Positive operators on three qubits: is (A + B)² ≥ A²?

X, Y, Z are Pauli matrices, and a string is a product of them. Show that A and B are nonnegative, and decide whether (A + B)² ≥ A², as it would be for numbers.
  (a) A = 5 − 2Z₁ − 3X₂Z₃; B = 7 − 2Z₁X₃ − 4X₂X₃ − 2Z₁Z₃
  (b) A = 4 + Z₁ + 2X₂Z₃; B = 6 + 4Z₁X₃ + X₂X₃ − 3Z₁Z₃
  (c) A = 7 − 4Z₁ − 3X₂Z₃; B = 4 − 2Z₁X₃ − X₂X₃ − Z₁Z₃
  (d) A = 4 − 3Z₁ − X₂Z₃; B = 8 − 4Z₁X₃ − 3X₂X₃ − 3Z₁Z₃

Bounds are rounded outwards (lower ones down, upper ones up).

(a) A sum Σ aP of mutually anticommuting strings squares to Σ a², so it is at least −√(Σ a²). Splitting the terms into such groups,
  −2Z₁ − 3X₂Z₃ ≥ −5 (term by term)
and A ≥ 0. Likewise
  −4X₂X₃ − 2Z₁Z₃ ≥ −√(16 + 4) = −2√5
  −2Z₁X₃ ≥ −2
and B ≥ 5 − 2√5 ≥ 0.52. If A and B commuted, that would settle it. But AB − BA = 12iZ₁X₂Y₃ + 24iY₃.

Anticommuting pairs drop out of the symmetric product: AB + BA = 70 + 8X₃ + 16Z₁X₂X₃ + 8Z₃ − 28Z₁ + 12Z₁X₂ − 42X₂Z₃ − 20Z₁X₃ − 40X₂X₃ − 20Z₁Z₃, and B² = 73 + 16Z₁X₂ − 28Z₁X₃ − 56X₂X₃ − 28Z₁Z₃. The question is whether M = (A + B)² − A² = AB + BA + B² = 143 + 2H is nonnegative, where H = 4X₃ + 8Z₁X₂X₃ + 4Z₃ − 14Z₁ + 14Z₁X₂ − 21X₂Z₃ − 24Z₁X₃ − 48X₂X₃ − 24Z₁Z₃.

Take the state (unnormalized, with Z = 1 on ↑):
  2|↑↑↑⟩ + |↑↑↓⟩ + 2|↑↓↑⟩ + |↑↓↓⟩ on sites 1, 2 and 3, with ⟨Z₁⟩ = ⟨Z₁X₂⟩ = 1, ⟨X₃⟩ = ⟨Z₁X₃⟩ = ⟨X₂X₃⟩ = ⟨Z₁X₂X₃⟩ = 4/5, ⟨Z₃⟩ = ⟨Z₁Z₃⟩ = ⟨X₂Z₃⟩ = 3/5
This gives ⟨H⟩ = 4·(4/5) + 8·(4/5) + 4·(3/5) − 14 + 14 − 21·(3/5) − 24·(4/5) − 48·(4/5) − 24·(3/5) = −363/5 = −72.6. Then ⟨M⟩ = 143 + 2·(−72.6) = −2.2, so the inequality is false. M's least eigenvalue (uncertified) is about −2.341.

(b) Grouping the terms,
  Z₁ + 2X₂Z₃ ≥ −3 (term by term)
and A ≥ 1. Likewise
  4Z₁X₃ − 3Z₁Z₃ ≥ −√(16 + 9) = −5
  X₂X₃ ≥ −1
and B ≥ 0. But AB − BA = 16iZ₁X₂Y₃ + 4iY₃.

Now AB + BA = 48 + 8X₃ + 2Z₁X₂X₃ − 6Z₃ + 12Z₁ − 12Z₁X₂ + 24X₂Z₃ + 32Z₁X₃ + 8X₂X₃ − 24Z₁Z₃, and B² = 62 + 8Z₁X₂ + 48Z₁X₃ + 12X₂X₃ − 36Z₁Z₃. The question is whether M = AB + BA + B² = 110 + 2H is nonnegative, where H = 4X₃ + Z₁X₂X₃ − 3Z₃ + 6Z₁ − 2Z₁X₂ + 12X₂Z₃ + 40Z₁X₃ + 10X₂X₃ − 30Z₁Z₃.

Take these blocks side by side:
  3|↓↑⟩ + 4|↓↓⟩ on sites 1 and 3, with ⟨Z₁⟩ = −1, ⟨X₃⟩ = 24/25, ⟨Z₃⟩ = −7/25, ⟨Z₁X₃⟩ = −24/25, ⟨Z₁Z₃⟩ = 7/25
  |↑⟩ − |↓⟩ on site 2, with ⟨X₂⟩ = −1
A term's mean is the product of its parts' means in the blocks. This gives ⟨H⟩ = 4·(24/25) + (−24/25)·(−1) − 3·(−7/25) + 6·(−1) − 2·(−1)·(−1) + 12·(−1)·(−7/25) + 40·(−24/25) + 10·(−1)·(24/25) − 30·(7/25) = −277/5 = −55.4. Then ⟨M⟩ = 110 + 2·(−55.4) = −0.8, so the inequality is false. M's least eigenvalue is about −0.868.

(c) Grouping the terms,
  −4Z₁ − 3X₂Z₃ ≥ −7 (term by term)
and A ≥ 0. Likewise
  −2Z₁X₃ − Z₁Z₃ ≥ −√(4 + 1) = −√5
  −X₂X₃ ≥ −1
and B ≥ 3 − √5 ≥ 0.76. But AB − BA = 12iZ₁X₂Y₃ + 6iY₃.

Now AB + BA = 56 + 16X₃ + 8Z₁X₂X₃ + 8Z₃ − 32Z₁ + 6Z₁X₂ − 24X₂Z₃ − 28Z₁X₃ − 14X₂X₃ − 14Z₁Z₃, and B² = 22 + 4Z₁X₂ − 16Z₁X₃ − 8X₂X₃ − 8Z₁Z₃. The question is whether M = AB + BA + B² = 78 + 2H is nonnegative, where H = 8X₃ + 4Z₁X₂X₃ + 4Z₃ − 16Z₁ + 5Z₁X₂ − 12X₂Z₃ − 22Z₁X₃ − 11X₂X₃ − 11Z₁Z₃.

Take these blocks side by side:
  2|↑↑⟩ + |↑↓⟩ on sites 1 and 3, with ⟨Z₁⟩ = 1, ⟨X₃⟩ = ⟨Z₁X₃⟩ = 4/5, ⟨Z₃⟩ = ⟨Z₁Z₃⟩ = 3/5
  |↑⟩ + |↓⟩ on site 2, with ⟨X₂⟩ = 1
This gives ⟨H⟩ = 8·(4/5) + 4·(4/5) + 4·(3/5) − 16 + 5 − 12·(3/5) − 22·(4/5) − 11·(4/5) − 11·(3/5) = −196/5 = −39.2. Then ⟨M⟩ = 78 + 2·(−39.2) = −0.4, so the inequality is false. M's least eigenvalue is about −0.639.

(d) Grouping the terms,
  −3Z₁ − X₂Z₃ ≥ −4 (term by term)
and A ≥ 0. Likewise
  −4Z₁X₃ − 3Z₁Z₃ ≥ −√(16 + 9) = −5
  −3X₂X₃ ≥ −3
and B ≥ 0. But AB − BA = 8iZ₁X₂Y₃ + 6iY₃.

Now AB + BA = 64 + 24X₃ + 18Z₁X₂X₃ + 18Z₃ − 48Z₁ + 6Z₁X₂ − 16X₂Z₃ − 32Z₁X₃ − 24X₂X₃ − 24Z₁Z₃, and B² = 98 + 24Z₁X₂ − 64Z₁X₃ − 48X₂X₃ − 48Z₁Z₃. The question is whether M = AB + BA + B² = 162 + 2H is nonnegative, where H = 12X₃ + 9Z₁X₂X₃ + 9Z₃ − 24Z₁ + 15Z₁X₂ − 8X₂Z₃ − 48Z₁X₃ − 36X₂X₃ − 36Z₁Z₃.

Take these blocks side by side:
  5|↑↑⟩ + 3|↑↓⟩ on sites 1 and 3, with ⟨Z₁⟩ = 1, ⟨X₃⟩ = ⟨Z₁X₃⟩ = 15/17, ⟨Z₃⟩ = ⟨Z₁Z₃⟩ = 8/17
  |↑⟩ + |↓⟩ on site 2, with ⟨X₂⟩ = 1
This gives ⟨H⟩ = 12·(15/17) + 9·(15/17) + 9·(8/17) − 24 + 15 − 8·(8/17) − 48·(15/17) − 36·(15/17) − 36·(8/17) = −1378/17 ≤ −81.0588. Then ⟨M⟩ = 162 + 2·(−1378/17) = −2/17 ≤ −0.1176, so the inequality is false. M's least eigenvalue is about −0.139.